Testing seven moments of four fermion modes

The c are fermion operators, and n = c†c. Does any state have these means?
  (a) ⟨n₁⟩ = 0.16, ⟨n₃⟩ = 0.78, ⟨n₁n₃⟩ = 0, ⟨n₁n₄⟩ = 0, ⟨n₃n₄⟩ = 0.14, ⟨c†₁c†₂c₄c₃⟩ = −0.12, ⟨c†₁c†₄c₃c₂⟩ = 0.3
  (b) ⟨n₁⟩ = 0.9, ⟨n₃⟩ = 0.9, ⟨n₁n₃⟩ = 0.8, ⟨n₁n₄⟩ = 0.05, ⟨n₃n₄⟩ = 0.05, ⟨c†₁c†₂c₄c₃⟩ = 0.05, ⟨c†₁c†₄c₃c₂⟩ = 0.05
  (c) ⟨n₁⟩ = 0.4, ⟨n₃⟩ = 0.65, ⟨n₁n₃⟩ = 0.2, ⟨n₁n₄⟩ = 0.15, ⟨n₃n₄⟩ = 0.35, ⟨c†₁c†₂c₄c₃⟩ = 0.35, ⟨c†₁c†₄c₃c₂⟩ = 0.2
  (d) ⟨n₁⟩ = 0.6, ⟨n₃⟩ = 0.4, ⟨n₁n₃⟩ = 0, ⟨n₁n₄⟩ = 0.2, ⟨n₃n₄⟩ = 0.2, ⟨c†₁c†₂c₄c₃⟩ = 0.4, ⟨c†₁c†₄c₃c₂⟩ = −0.4

(a) For A = x₁·n₁c₂ + x₂·c†₁c₄c₃ + x₃·c†₃c₄c₁ with real x, every state has ⟨A†A + AA†⟩ = xᵀMx ≥ 0 (the T2 condition). Here Mᵢⱼ is the real part of ⟨Oᵢ†Oⱼ + OⱼOᵢ†⟩, for the operators O in A. The given means are real, so the adjoint of each operator has the same mean:
  M₁₁ = ⟨n₁⟩; M₁₂ = −⟨c†₁c†₂c₄c₃⟩; M₁₃ = −⟨c†₁c†₄c₃c₂⟩
  M₂₂ = ⟨n₁⟩ − ⟨n₁n₃⟩ − ⟨n₁n₄⟩ + ⟨n₃n₄⟩; M₂₃ = 0
  M₃₃ = ⟨n₃⟩ − ⟨n₁n₃⟩ + ⟨n₁n₄⟩ − ⟨n₃n₄⟩
With the given numbers, M = [[0.16, 0.12, −0.3], [0.12, 0.3, 0], [−0.3, 0, 0.64]]. No principal 2 × 2 minor is negative. Completing squares,
  50xᵀMx = (3/5)(2x₁ + 5x₂)² + (1/140)(28x₁ − 75x₃)² − (229/28)x₃².

The squared forms are independent, so a negative coefficient makes xᵀMx negative for some x, and no state has these means. For example, A = 2n₁c₂ − c†₁c₄c₃ + c†₃c₄c₁ demands 5⟨n₁⟩ + ⟨n₃⟩ − 2⟨n₁n₃⟩ + 4⟨c†₁c†₂c₄c₃⟩ − 4⟨c†₁c†₄c₃c₂⟩ ≥ 0, but 5·0.16 + 0.78 + 4·(−0.12) − 4·0.3 = −0.1.

(b) With the given numbers, M = [[0.9, −0.05, −0.05], [−0.05, 0.1, 0], [−0.05, 0, 0.1]]. Completing squares,
  20xᵀMx = (1/2)(−x₁ + 2x₂)² + (1/2)(−x₁ + 2x₃)² + 17x₁².

No square has a negative coefficient, which proves nothing by itself. But the means are those of |1100⟩ + 4|1010⟩ + |1001⟩ + |0110⟩ + |0011⟩ (created in the order of the modes), of squared norm 20.

(c) With the given numbers, M = [[0.4, −0.35, −0.2], [−0.35, 0.4, 0], [−0.2, 0, 0.25]]. Completing squares,
  20xᵀMx = (1/5)(−4x₁ + 5x₃)² + (1/8)(−7x₁ + 8x₂)² − (53/40)x₁².

No state has these means: A = n₁c₂ + c†₁c₄c₃ + c†₃c₄c₁ demands 2⟨n₁⟩ + ⟨n₃⟩ − 2⟨n₁n₃⟩ − 2⟨c†₁c†₂c₄c₃⟩ − 2⟨c†₁c†₄c₃c₂⟩ ≥ 0, but 2·0.4 + 0.65 − 2·0.2 − 2·0.35 − 2·0.2 = −0.05.

(d) With the given numbers, M = [[0.6, −0.4, 0.4], [−0.4, 0.6, 0], [0.4, 0, 0.4]]. Completing squares,
  5xᵀMx = 2(x₁ + x₃)² + (x₁ − 2x₂)² − x₂².

No state has these means: A = 2n₁c₂ + c†₁c₄c₃ − 2c†₃c₄c₁ demands 5⟨n₁⟩ + 4⟨n₃⟩ − 5⟨n₁n₃⟩ + 3⟨n₁n₄⟩ − 3⟨n₃n₄⟩ − 4⟨c†₁c†₂c₄c₃⟩ + 8⟨c†₁c†₄c₃c₂⟩ ≥ 0, but 5·0.6 + 4·0.4 + 3·0.2 − 3·0.2 − 4·0.4 + 8·(−0.4) = −0.2.